Ternary alloy on the ruby lattice: how to share the energy among clusters

The infinite ruby lattice has sites (−1,−1), (2,−1), (1,1), (3,1), (−1,2), (1,3), repeated with periods (5,0) and (0,5), with metric R² = x² + xy + y². Each site holds an atom X, Y or Z. An X or Y has the energy −μ, and a pair of them has V, labelled by its symmetry class and species. Z has no energy.

class | R² | example | pairs per site
1 | 3 | (2,−1) to (1,1) | 1
2 | 4 | (1,1) to (3,1) | 1

Bound the ground-state energy per site, E₀, for (V₁_XX, V₁_YY, V₁_XY, V₂_XX, V₂_YY, V₂_XY, μ_X, μ_Y) = (6, −5, −4, 2, 5, 3, 2, 2), (8, 2, 3, 4, 2, −5, 3, 3) and (10, 8, −2, 6, −2, 1, 3, 9).

With θ and P the fractions of sites and of ordered pairs that hold those species, the energy per site is E = V₁_XX P₁_XX + V₁_YY P₁_YY + 2V₁_XY P₁_XY + V₂_XX P₂_XX + V₂_YY P₂_YY + 2V₂_XY P₂_XY − μ_X θ_X − μ_Y θ_Y. If a cluster's energy ε averages to E over its symmetry images, then E₀ ≥ min ε. Equal shares divide each coefficient by the number of such terms in the cluster. Optimized shares, from a linear program, move weight between terms that are congruent under the lattice's symmetries. Consistent marginals also allow differences of congruent products that are not in H, which average to zero too. Every bound is checked exactly on all states. The clusters need not be nested, and a site's letter also stands for its value.

sites | cluster | terms in θ_X, θ_Y, P₁_XX, P₁_YY, P₁_XY, P₂_XX, P₂_YY, P₂_XY | states up to symmetry
4 | a (2,−1), b (4,−1), c (1,1), d (3,1) | 4, 4, 2, 2, 4, 2, 2, 4 | 27
6 | a (1,1), b (3,1), c (4,2), d (1,3), e (2,4), f (4,4) | 6, 6, 2, 2, 4, 6, 6, 12 | 216
7 | a (2,−1), b (4,−1), c (1,1), d (3,1), e (−1,2), f (1,3), g (−1,4) | 7, 7, 4, 4, 8, 5, 5, 10 | 1134

The 4-site cluster can be checked by hand. The table below lists its states up to symmetry, with their sums of the terms in θ_X, θ_Y, P₁_XX, P₁_YY, P₁_XY, P₂_XX, P₂_YY, P₂_XY, and their energies.
For (6, −5, −4, 2, 5, 3, 2, 2), equal shares for (θ_X, θ_Y, P₁_XX, P₁_YY, P₁_XY, P₂_XX, P₂_YY, P₂_XY) are (−1/2, −1/2, 3, −5/2, −2, 1, 5/2, 3/2), which gives ε₁ ≥ −7/2.
For (8, 2, 3, 4, 2, −5, 3, 3), equal shares are (−3/4, −3/4, 4, 1, 3/2, 2, 1, −5/2), which gives ε₂ ≥ −5.
For (10, 8, −2, 6, −2, 1, 3, 9), equal shares are (−3/4, −9/4, 5, 4, −1, 3, −1, 1/2), which gives ε₃ ≥ −29/4.

abcd | sums of its terms | 2ε₁ | 4ε₂ | 4ε₃
ZZZZ | 0, 0, 0, 0, 0, 0, 0, 0 | 0 | 0 | 0
ZZZX | 1, 0, 0, 0, 0, 0, 0, 0 | −1 | −3 | −3
ZZZY | 0, 1, 0, 0, 0, 0, 0, 0 | −1 | −3 | −9
ZZXX | 2, 0, 0, 0, 0, 1, 0, 0 | 0 | 2 | 6
ZZXY | 1, 1, 0, 0, 0, 0, 0, 1 | 1 | −16 | −10
ZZYY | 0, 2, 0, 0, 0, 0, 1, 0 | 3 | −2 | −22
ZXZX | 2, 0, 1, 0, 0, 0, 0, 0 | 4 | 10 | 14
ZXZY | 1, 1, 0, 0, 1, 0, 0, 0 | −6 | 0 | −16
ZXXZ | 2, 0, 0, 0, 0, 0, 0, 0 | −2 | −6 | −6
ZXXX | 3, 0, 1, 0, 0, 1, 0, 0 | 5 | 15 | 23
ZXXY | 2, 1, 0, 0, 1, 0, 0, 1 | −4 | −13 | −17
ZXYZ | 1, 1, 0, 0, 0, 0, 0, 0 | −2 | −6 | −12
ZXYX | 2, 1, 1, 0, 0, 0, 0, 1 | 6 | −3 | 7
ZXYY | 1, 2, 0, 0, 1, 0, 1, 0 | −2 | 1 | −29
ZYZY | 0, 2, 0, 1, 0, 0, 0, 0 | −7 | −2 | −2
ZYXX | 2, 1, 0, 0, 1, 1, 0, 0 | −5 | 5 | −7
ZYXY | 1, 2, 0, 1, 0, 0, 0, 1 | −5 | −15 | −3
ZYYZ | 0, 2, 0, 0, 0, 0, 0, 0 | −2 | −6 | −18
ZYYX | 1, 2, 0, 0, 1, 0, 0, 1 | −4 | −13 | −23
ZYYY | 0, 3, 0, 1, 0, 0, 1, 0 | −3 | −1 | −15
XXXX | 4, 0, 2, 0, 0, 2, 0, 0 | 12 | 36 | 52
XXXY | 3, 1, 1, 0, 1, 1, 0, 1 | 3 | 8 | 12
XXYY | 2, 2, 0, 0, 2, 1, 1, 0 | −5 | 12 | −24
XYXY | 2, 2, 1, 1, 0, 0, 0, 2 | 3 | −12 | 16
XYYX | 2, 2, 0, 0, 2, 0, 0, 2 | −6 | −20 | −28
XYYY | 1, 3, 0, 1, 1, 0, 1, 1 | −5 | −8 | −20
YYYY | 0, 4, 0, 2, 0, 0, 2, 0 | −4 | 4 | −12

For (6, −5, −4, 2, 5, 3, 2, 2), take species X at (8,1), (2,4), (1,8); species Z at (1,−2), (−1,−1), (2,−1), (−2,1), (1,1), (−1,2); otherwise species Y, with periods (5,5), (−5,10) (18-site cell). Its moments (θ_X, θ_Y, P₁_XX, P₁_YY, P₁_XY, P₂_XX, P₂_YY, P₂_XY) are (1/6, 1/2, 0, 1/3, 1/6, 0, 1/6, 1/12), so E₀ ≤ −3. The table gives a lowest state of each cluster under equal shares, and its lower bounds. Gaps, in brackets, are relative to the ordering energy (a uniformly random configuration’s energy minus this one’s), −2/3 + 3 = 7/3. Consistent marginals gain nothing over optimized shares on these clusters. An entry “same” repeats the bound to its left.

sites | lowest state | equal | optimized
4 | ZYZY | −7/2 (21%) | same
6 | ZYYYYZ | −14/3 (71%) | −3
7 | XYYXYZZ | −487/140 (21%) | −3

So E₀ = −3. On 6 sites equal shares pick ZYYYYZ, which, averaged over the cluster's symmetries, gives ⟨bʸ⟩ = 1 but ⟨aʸ⟩ = 0 (aˣ is 1 if a holds X, and otherwise 0), although these are congruent.

For (8, 2, 3, 4, 2, −5, 3, 3), take species X where x ≡ 2, 3 mod 5; otherwise species Y (6-site cell). Its moments are (1/3, 2/3, 0, 1/3, 1/3, 0, 1/3, 1/3), so E₀ ≤ −3. Gaps, in brackets, are relative to the ordering energy, −2/3 + 3 = 7/3. Consistent marginals gain nothing over optimized shares on these clusters.

sites | lowest state | equal | optimized
4 | XYYX | −5 (86%) | same
6 | XZXYZY | −11/3 (29%) | −3
7 | XYZXXYY | −121/28 (57%) | −3

So E₀ = −3. On 6 sites equal shares pick XZXYZY, which gives ⟨bˣ⟩ = 1/4 but ⟨aˣ⟩ = 1/2.

For (10, 8, −2, 6, −2, 1, 3, 9), take species Z at (7,−6), (1,−4), (1,1), (8,1), (13,1), (−6,2), (−2,6), (4,7); species X at (1,−12), (1,−7), (4,−6), (−2,−4), (4,−3), (9,−3), (1,−2), (6,−2), (−6,−1), (−3,−1), (−2,1), (3,1), (6,1), (11,1), (16,1), (−11,2), (1,3), (−11,4), (−8,4), (−6,4), (−3,4), (4,4), (7,4), (1,6), (−6,7), (−4,8), (−1,9), (2,9); otherwise species Y, with periods (10,10), (−10,20) (72-site cell). Its moments are (7/18, 1/2, 0, 0, 7/18, 5/72, 1/4, 11/48), so E₀ ≤ −493/72. Gaps, in brackets, are relative to the ordering energy, −16/9 + 493/72 = 365/72. Consistent marginals gain nothing over optimized shares on these clusters.

sites | lowest state | equal | optimized
4 | ZXYY | −29/4 (7.9%) | same
6 | YXYYXY | −9 (42%) | −83/12 (1.4%)
7 | YXXYYYX | −281/35 (23%) | −83/12 (1.4%)

So −83/12 ≤ E₀ ≤ −493/72.

The linear programs for the two largest clusters took 0.09 s on 6 sites and 0.5 s on 7 sites.